A donor in a parabolic well

The confinement has ω_z = 0.25. In effective atomic units and without spin, H = ½p² + 0.03125z² − 1/r. Enclose E, the lowest level with L_z = m = 0 and even parity under z → −z, in the 3D continuum.

Bounds, including intermediate ones, are rounded outwards (lower ones down, upper ones up), and each ε up to which W ≥ 0 is proved is rounded down. Gaps and percentages come from the printed numbers.

Expanded, H = H₀ − 1/r with H₀ = ½p² + 0.03125z². Its spectrum in the sector starts at E₀ = 0.5·0.25 = 0.125.

Dropping the harmonic terms leaves the Coulomb level n = 1, so E ≥ −1/2. Giving 0.49p² to the attraction puts its level n = 1 at −0.5/0.98. Then H₀ − 0.49p² starts at 0.125·√0.02 ≥ 0.0176. Together, E ≥ −0.4927. From above, the trial function e^(−λr) with nℓ = 1s has ⟨H⟩ = 0.5λ² − λ + 0.03125/λ², and λ = 1.1 gives E ≤ −0.4691.

To prove E ≥ ε, show that H − ε has no negative eigenvalue. For a share t of the kinetic energy, write H − ε = [t(p² + λ²)/2 − 1/r] + W. The bracket is diagonal in the Sturmians, which are Coulomb functions with the common exponent λ and ⟨1/r⟩ = 1. Its entries are tλn − 1, with n = radial nodes + ℓ + 1, so only the first few are negative. If W ≥ 0, then W ≥ WP(PWP)⁻¹PW for any projector P (Aronszajn), and with P on a few Sturmians that leaves a finite matrix. For one function φ, with w = ⟨s, Wφ⟩ on each Sturmian s, the determinant changes sign, so that one negative eigenvalue is lifted, if ⟨φ, Wφ⟩ + Σw²/(tλn − 1) < 0. Sturmians left out of a table have w = 0.

Take t = 0.86, λ = 1.1 and ε = −0.4737. Then H₀ − 0.43p² starts at 0.125·√0.14 ≥ 0.046770. That is at least ε + tλ²/2 = 0.0466, so W ≥ 0. For the single Sturmian φ with nℓ = 1s,
  Wφ = [0.154/r − 0.1313 + 0.03125z²]φ.
The table has each operator's element between s and φ at λ = 1. By scaling, w is their sum with the weights −0.1313/1.1 ≈ −0.11936 and 0.03125/1.1³ ≈ 0.023479, plus 0.154 for s = φ.
s (nℓ) | overlap | z² | w | tλn − 1 | w²/(tλn − 1)
1s | 1 | 1 | 0.05812 | −0.054 | −0.06255
2s | −√2/2 | −3√2/2 | 0.03459 | 0.892 | 0.001341
3s | 0 | √3 | 0.04067 | 1.838 | 8.999e-4
3d | 0 | √6 | 0.05751 | 1.838 | 0.001799
4s | 0 | −1/2 | −0.01174 | 2.784 | 5.0e-5
4d | 0 | −1 | −0.02348 | 2.784 | 2.0e-4
The last column and ⟨φ, Wφ⟩ = 0.05812 add up to −1.4e-4 < 0. That lifts the bracket's only negative entry, so E ≥ −0.4737.

Now P takes all Sturmians with n ≤ N. The upper bound is Rayleigh–Ritz's in the same shells, with its own λ, and both are checked in interval arithmetic.
N | functions | λ | t | lower | upper | gap/binding | seconds, given λ
1 | 1 | 1.1 | 0.86 | −0.47358 | −0.4691 | 0.0075 | 0.01
2 | 2 | 1 | 0.98 | −0.47317 | −0.4712 | 0.0033 | 0.009
3 | 4 | 1.1 | 0.859 | −0.472919 | −0.472790 | 2.2e-4 | 0.01
5 | 9 | 1.1 | 0.85 | −0.4728928 | −0.4728853 | 1.3e-5 | 0.01
7 | 16 | 1.5 | 0.49 | −0.47288876 | −0.47288816 | 1.0e-6 | 0.01
The binding energy obeys 0.59788816 ≤ E₀ − E ≤ 0.59788876, and relative gaps use its lower end. The earlier lower bounds fall short of the best upper one by 4.5% (free atom), 3.3% (shared kinetic energy) and 0.14% (one-function projection). For a host like CdTe (mass 0.1, permittivity 10) the energy unit is 27.2 meV, so this level lies about 16.3 meV below E₀.

Perturbation theory from −1/2 adds 0.03125 at first order, and −0.003499 (ℓ = 0) and −5/1536 (ℓ = 2) at second order. Its total, −0.47550, is below the best lower bound by 0.44% of the binding energy.

At N = 5 and λ = 1.1, a small t leaves more Sturmians with tλn < 1, and a large t makes W ≥ 0 fail sooner:
t | 1/(tλ) | W ≥ 0 is proved up to ε = | lower
0.09 | 10.1 | 0.0647 | none found
0.2 | 4.55 | −0.0092 | −0.47301
0.5 | 1.82 | −0.2142 | −0.472903
0.85 | 1.07 | −0.4659 | −0.4728928
0.92 | 0.988 | −0.5213 | −0.5213

The best Ritz function's moments (uncertified), with the first trial's in brackets, are ⟨1/r⟩ ≈ 1.04 (1.10), ⟨x² + y²⟩ ≈ 1.86 (1.65) and ⟨z²⟩ ≈ 0.778 (0.826). The weights of ℓ = 0, 2 and 4 are 0.9980, 0.0019 and 1.8e-5.

Other levels, bounded the same way:
sector | level | lower | upper | level − E ≥ | ≤
m = 0, odd in z | 1 | 0.09034 | 0.09037 | 0.56322 | 0.56326
m = 1, even in z | 1 | −0.04604 | −0.04603 | 0.42684 | 0.42686
m = 1, odd in z | 1 | 0.24213 | 0.24214 | 0.71501 | 0.71503

Varying a factor on the confining frequencies:
factor | E₀ | binding at least | at most
0.3 | 0.0375 | 0.53473 | 0.53474
0.7 | 0.0875 | 0.57339 | 0.57340
1 | 0.125 | 0.59788 | 0.59789
1.4 | 0.175 | 0.62609 | 0.62614